Quadrupole sum rules for the m = 2 state of planar hydrogen, and the bounds that they give

In atomic units and the continuum, H = −½∇² − 1/r in the plane, and ψ is its nodeless state with m = 2, of energy E = −2/25. The operator W = (x + iy)² raises its angular momentum by 2. Let w be the weights of the normalized Wψ on the levels of H, continuum included, and ω their energies above E, in units of 2|E|. From the sums t_k = Σw/ωᵏ, bound J = Σwω/(ω² + ν²), this channel's part of the response at the imaginary frequency iν with ν = 2; and the weight w₁ of the lowest line. Bounds are rounded outwards. Widths are taken from the printed bounds; other table entries, intermediate steps and diagnostics use unrounded values.

With s = 2r/5, the reduced radial function of Wψ is g = s^(9/2) e⁻ˢ, with the moments ⟨s⁻²⟩ = 1/18, ⟨s⁻¹⟩ = 2/9, ⟨s⟩ = 5, ⟨s²⟩ = 55/2 and ⟨s³⟩ = 165. In its channel, K = (H − E)/(2|E|) acts as K sʲg = [(j + 2)sʲ⁻¹ − ½j(j + 8)sʲ⁻²]g. Its lowest levels are ω₁ = ½(1 − (5/9)²) = 28/81 and ω₂ = ½(1 − (5/11)²) = 48/121, and the continuum starts at ½. Since Kg = 2g/s, t₋₁ = 4/9 and t₋₂ = 2/9.

Inverse powers stay polynomial (Dalgarno–Lewis). Matching from the top power down gives K⁻¹g = (3/4 + s/3)g, K⁻²g = (19/16 + 19s/36 + s²/12)g and K⁻³g = (115/48 + 115s/108 + 289s²/1440 + s³/60)g. So t₁ = 3/4 + 5/3 = 29/12, t₂ = ‖K⁻¹g‖²/‖g‖² = 9/16 + 5/2 + 55/18 = 881/144, and likewise t₃ = 27629/1728, t₄ = 886301/20736 and t₅ = 28907027/248832. All sums to t₁₈ take 38 ms in exact arithmetic. They are moments in u = 1/ω, which lies between 0 and 81/28. Gauss's rule with k free nodes matches 2k moments, and Radau's, with one more node fixed, matches 2k + 1. If a function's next derivative keeps one sign, so does the error of either.

J is the integral of v/(1 + 4v) over v = u², with weights wω whose moments are t₋₁, t₁, t₃, …; these rules are its Padé approximants. The mean is t₁/t₋₁ = 87/16, and the function is concave, so J ≤ (29/12)/(1 + 87/4) = 29/273 ≈ 0.1063. The odd derivatives are positive, so a node at v = 0 gives a lower bound, with no use of the gap. The other node is t₃/t₁ = 27629/4176, so J ≥ (29/12)/(1 + 27629/1044) = 2523/28673 ≈ 0.08799. This holds although the power series in ν diverges beyond ω₁ = 28/81.
k | last sum used | Radau | Gauss | width/J
1 | t₃ | 0.087 | 0.107 | 19%
2 | t₇ | 0.1001 | 0.1049 | 4.6%
3 | t₁₁ | 0.1028 | 0.1044 | 1.5%
4 | t₁₅ | 0.10360 | 0.10412 | 0.50%
The closed-form spectrum gives J = 0.103973 to six digits (uncertified).

Under the weights w, u has mean 29/12 and variance 881/144 − (29/12)² = 5/18. Cantelli's inequality limits the line at u₁ = 81/28 to w₁ ≤ (5/18)/(5/18 + (10/21)²) = 49/89 ≈ 0.5506. Every other state has u ≤ u₂ = 121/48, where u(u − u₂) ≤ 0. So w₁ ≥ (t₂ − u₂t₁)/(u₁(u₁ − u₂)) = (5/192)/(3375/3136) = 49/2025 ≈ 0.02419. Higher rungs use the best p(u)² of degree 2k from above, and u(u − u₂)p(u)² from below.
k | last sum used | lower | upper | width/w₁
1 | t₂ | 0.024 | 0.551 | 123%
2 | t₄ | 0.384 | 0.459 | 18%
3 | t₆ | 0.420 | 0.435 | 3.5%
4 | t₈ | 0.4257 | 0.4284 | 0.63%
5 | t₁₀ | 0.42658 | 0.42708 | 0.12%
6 | t₁₂ | 0.426717 | 0.426802 | 0.020%
The closed-form spectrum gives w₁ = 0.426741 to six digits (uncertified).